The first light-hole miniband of a GaAs/AlGaAs superlattice with five layers in 21 nm

At zero in-plane momentum, a light hole's envelope u(z) has H = −(d/dz) p (d/dz) + V, with p = (38.1/m) meV nm² for a relative mass m. These model layers repeat without end:

layer | material | d (nm) | V (meV) | m
1 | Al0.2Ga0.8As | 1.5 | 100 | 0.11
2 | GaAs | 8 | 0 | 0.09
3 | Al0.1Ga0.9As | 2.5 | 50 | 0.1
4 | Al0.4Ga0.6As | 1 | 200 | 0.13
5 | GaAs | 8 | 0 | 0.09

Enclose miniband 1 for all Bloch vectors, in meV.

All bounds are rounded outwards (lower ones down, upper ones up). Widths, gaps and percentages come from the printed bounds.

A free (Neumann) cut lets u jump, so it can only lower the levels. A hard (Dirichlet) one forces u = 0, and can only raise them. Neither leaves any dependence on the Bloch vector. Cutting all five interfaces leaves boxes with levels V + p(jπ/d)², from j = 0 if free and j = 1 if hard. Here p ≈ 346.4, 423.3, 381, 293.1, 423.3 and pπ²/d² ≈ 1519, 65.3, 602, 2893, 65.3. Rounded outwards, the free levels start 0, 0 and the hard ones 66, 66.

Cutting through the middles of layers 1 and 4 leaves two wells.

between layers | lowest free levels ≥ | lowest hard levels ≤
1 and 4 | 15.9 | 32.3, 126.4
4 and 1 | 14.7, 81.6 | 45.9

Sorted, these put miniband 1 in [14.7, 32.3] and miniband 2 above 15.9, which doesn't separate them.

Each level is certified by a count. A layer's solution with end values u and w gives ⟨H − E⟩ = a(u² + w²) − 2buw, where q = √(|E − V|/p), a = pq cot qd and b = pq/sin qd (hyperbolic if E < V). Adding these forms gives an exact Schur complement, a cyclic matrix in which neighbouring interfaces couple by −b (the last by +b if u is antiperiodic). So the levels below E number Σ ⌊qd/π⌋, over layers with E > V, plus that matrix's negative pivots (Wittrick–Williams).

By Floquet theory the bottom of miniband 1 is the first periodic level. At E = 15.8, with p and q unrounded in the later columns:

layer | E − V | q | qd | a | b
1 | −84.2 | 0.4930 | 0.740 | 271.55 | 211.13
2 | 15.8 | 0.1932 | 1.546 | 2.07 | 81.81
3 | −34.2 | 0.2996 | 0.749 | 179.89 | 139.03
4 | −184.2 | 0.7928 | 0.793 | 352.05 | 264.49
5 | 15.8 | 0.1932 | 1.546 | 2.07 | 81.81

From the interface before layer 1, the diagonal is 273.62, 273.62, 181.96, 531.94, 354.12 and the corner entry −81.81. These rounded entries have pivots 274, 111, 122, 373, 4.8, of the same signs as the exact ones, so the count is 0 + 0 = 0 and the bottom is above 15.8.

The top of miniband 1 is the first antiperiodic level. At E = 20.1:

layer | E − V | q | qd | a | b
1 | −79.9 | 0.4803 | 0.720 | 269.542 | 212.081
2 | 20.1 | 0.2179 | 1.743 | −16.063 | 93.632
3 | −29.9 | 0.2801 | 0.700 | 176.538 | 140.619
4 | −179.9 | 0.7835 | 0.783 | 350.725 | 265.110
5 | 20.1 | 0.2179 | 1.743 | −16.063 | 93.632

From the interface before layer 1, the diagonal is 253.479, 253.479, 160.475, 527.263, 334.662 and the corner entry 93.632. These rounded entries have pivots 253, 76.0, 45.2, 89.5, −0.49, of the same signs as the exact ones, so the count is 0 + 1 = 1 and the top is below 20.1.

Bisecting on the same count gives the levels for each choice of cut:

cut at | bottom ≥ | top ≤ | excess over the last row's width | time
every interface | 0 | 66 | 1464% | –
every barrier | 14.7 | 32.3 | 317% | 0.1 s
middle of layer 1 only | 15.6 | 27.4 | 180% | 83 ms on average
middle of layer 2 only | 15.59 | 25.57 | 136% | –
middle of layer 3 only | 13.50 | 21.03 | 78% | –
middle of layer 4 only | 15.33 | 20.13 | 14% | –
middle of layer 5 only | 14.84 | 22.35 | 78% | –
no cut | 15.88 | 20.10 | – | 70 ms

The free cut in layer 4 loses about 0.55 at the bottom. Adding γu² just after it and subtracting γu² just before it changes nothing in the uncut crystal, but makes the bound 15.74 at γ = 23, 15.88 at γ = 47 and 15.23 at γ = 93 meV nm. These γ are chosen from the uncut crystal's edge state, as about half, once and twice its p(du/dz)/u ≈ 46.7 there.

With no cut, the bottom is also at most 15.89 and the top at least 20.09, so the width lies in [4.20, 4.22]. Miniband 2 starts in [28.28, 28.29], so the gap above lies in [8.18, 8.20].